Ground-state bootstrap of a double well coupled to three harmonic modes

On the whole of ℝ⁴, with ħ = 1, H = ½(p_x² + p_y² + p_z² + p_w²) + V and
  V = (x² − 1)² + 0.5y² + x²y² + 0.25(z − x²)² + (w − x²)².
Bound the ground energy E₀ on both sides.

Bounds, including derived ones, are rounded outwards (lower ones down, upper ones up). Widths, growth factors and percentages come from the printed numbers, and keep two significant digits.

Expanded, V = 2.25x⁴ + x²y² − 0.5x²z − 2x²w − 2x² + 0.5y² + 0.25z² + w² + 1. The ground state is invariant under y → −y and x → −x. The partial derivatives of V are
  V_x = 9x³ + 2xy² − xz − 4xw − 4x
  V_y = 2x²y + y
  V_z = −0.5x² + 0.5z
  V_w = −2x² + 2w
Stationarity, ⟨[H, O]⟩ = 0, gives
  O = xp_x: ⟨p_x²⟩ = 9⟨x⁴⟩ + 2⟨x²y²⟩ − ⟨x²z⟩ − 4⟨x²w⟩ − 4⟨x²⟩
  O = yp_y: ⟨p_y²⟩ = 2⟨x²y²⟩ + ⟨y²⟩
  O = zp_z: ⟨p_z²⟩ = −0.5⟨x²z⟩ + 0.5⟨z²⟩
  O = wp_w: ⟨p_w²⟩ = −2⟨x²w⟩ + 2⟨w²⟩
  O = p_z: −0.5⟨x²⟩ + 0.5⟨z⟩ = 0
  O = p_w: −2⟨x²⟩ + 2⟨w⟩ = 0
So E₀ = ⟨ε⟩, with ε = 6.75x⁴ + 3x²y² − 1.25x²z − 5x²w − 4x² + y² + 0.5z² + 2w² + 1.

Every state has ⟨O†O⟩ ≥ 0, and the ground state also has ⟨O†[H, O]⟩ ≥ 0, as O cannot lower its energy. For O = ∂_x + W, with a polynomial W, these are ⟨P⟩ ≥ 0 and ⟨N⟩ ≥ 0, where
  P = xV_x + W² − W_x, N = ½V_xx − 2WV_x + 0.5|∇W|², and likewise in the other variables.

From below:
  O = ∂_x + 0.5x: P₁ = 9x⁴ + 2x²y² − x²z − 4x²w − 3.75x² − 0.5
  O = ∂_y + y: P₂ = 2x²y² + 2y² − 1
  O = ∂_z + 0.7z − 0.7x²: P₃ = 0.49x⁴ − 1.48x²z + 0.99z² − 0.7
  O = ∂_w + 1.4w − 1.4x²: P₄ = 1.96x⁴ − 5.92x²w + 3.96w² − 1.4
  ε − 0.5P₁ − 0.5P₂ − 0.5P₃ − 0.5P₄ = 1.025x⁴ + x²y² − 0.01x²z − 0.04x²w − 2.125x² + 0.005z² + 0.02w² + 2.8
This equals 1.63 + x²y² + vᵀGv, where the positive pivots of G's Gaussian elimination show that it is a sum of squares:
  v = (w, z, x², 1), G = [0.02, 0, −0.02, 0; 0, 0.005, −0.005, 0; −0.02, −0.005, 1.025, −1.0625; 0, 0, −1.0625, 1.17], pivots ≈ 0.020, 0.0050, 1.0, 0.041
Hence E₀ ≥ 1.63.

From above:
  O = ∂_x + 5.5x: N₅ = −99x⁴ − 22x²y² + 11x²z + 44x²w + 57.5x² + y² − 0.5z − 2w + 13.125
  O = ∂_y + 2y: N₆ = −8x²y² + x² − 4y² + 2.5
  O = ∂_z + 0.7z: N₇ = 0.7x²z − 0.7z² + 0.495
  O = ∂_w + 1.4w: N₈ = 5.6x²w − 5.6w² + 1.98
  −ε − 0.069N₅ − 0.27N₆ − 0.73N₇ − 0.36N₈ − 0.08V_z − 0.07V_w = 0.081x⁴ + 0.678x²y² − 0.02x²z − 0.052x²w − 0.0575x² + 0.011y² + 0.011z² + 0.016w² − 0.0055z − 0.002w − 3.654775
This equals −3.72 + 0.011y² + 0.678x²y² + vᵀGv:
  v = (w, z, x², 1), G = [0.016, 0, −0.026, −0.001; 0, 0.011, −0.01, −0.00275; −0.026, −0.01, 0.081, −0.02875; −0.001, −0.00275, −0.02875, 0.065225], pivots ≈ 0.016, 0.011, 0.030, 0.028
Hence E₀ ≤ 3.72.

Give weight 1 to x and y and weight 2 to z, w and each momentum. Both conditions, for all O up to a total weight, and stationarity, for products of two such O, form a semidefinite program in the moments. Its least and greatest ⟨H⟩ bound E₀, and its duals are checked exactly. The width between the bounds is relative to the zero-point energy, E₀ − min V ≈ 2.86.

constraints | free moments | lower | upper | width | seconds
⟨V⟩ with position moments only | 14 | 0 | none | — | 0.04
weight 2, without ⟨O†[H, O]⟩ ≥ 0 | 11 | 1.68 | none | — | 0.05
weight 2 (12 operators) | 11 | 1.68 | 3.65 | 0.69 | 0.09
weight 3 (28 operators) | 36 | 2.844 | 3.11 | 0.093 | 0.2
weight 4 (72 operators) | 87 | 2.86337 | 2.8653 | 6.7×10⁻⁴ | 2
weight 5 (144 operators) | 226 | 2.8635426 | 2.8635486 | 2.1×10⁻⁶ | 44

Trial states give E₀ ≤ 2.929 (Hartree product) and E₀ ≤ 2.8635468 (26 oscillator states a variable). The bootstrap's upper bound passes the first at weight 4.

With constraints left out at weight 4, each bound's distance from the opposite end of the best interval, [2.8635426, 2.8635468], grows by the factor in brackets:

restriction | lower | upper
momenta appear in no product | 2.820 (×250) | 3.48 (×350)
no O above weight 2 mixes three variables | 2.86336 (×1.1) | 2.8654 (×1.1)
⟨O†O⟩ only without momenta | 2.59 (×1500) | 2.921 (×33)
no O of weight 4 acts on x | 2.846 (×99) | 3.08 (×120)
no O of weight 4 acts on y | 2.8624 (×6.5) | 2.892 (×16)

The same constraints bound other means. The further columns are uncertified.

mean of | certified at weight 4 | a loose optimum at weight 2, without ⟨O†[H, O]⟩ ≥ 0 | Hartree product state
z | [0.38219, 0.38313] | 1.06 | 0.34
w | [0.38219, 0.38313] | 1.06 | 0.34
x² | [0.38219, 0.38313] | 1.06 | 0.34
y² | [0.38752, 0.38789] | 0.50 | 0.38
z² | [0.87567, 0.87655] | 1.82 | 0.83
w² | [0.54036, 0.54126] | 1.47 | 0.47
x²y² | [0.13186, 0.13227] | 0 within 10⁻⁴ | 0.13
zw | [0.17494, 0.17583] | 1.12 | 0.12
y²w² | [0.20068, 0.20096] | not fixed | 0.18

O = x + 0.24xz + 0.44xw − 0.2x³ − 0.08xy² has zero mean, ⟨O[H, O]⟩ ≤ 0.6275 and ⟨O²⟩ ≥ 0.5471, so E₁ − E₀ ≤ 1.147 (diagonalization gives 0.681). The variance of x is at least 0.382, so the dipole sum rule makes its polarizability at least 4 × 0.382² ≥ 0.583. A Gaussian with variances 0.29, 0.4, 0.71 and 0.35, centred at (0, 0, 0.29, 0.29), gives E₀ ≤ 3.003, above the best upper bound by 4.9% of the zero-point energy.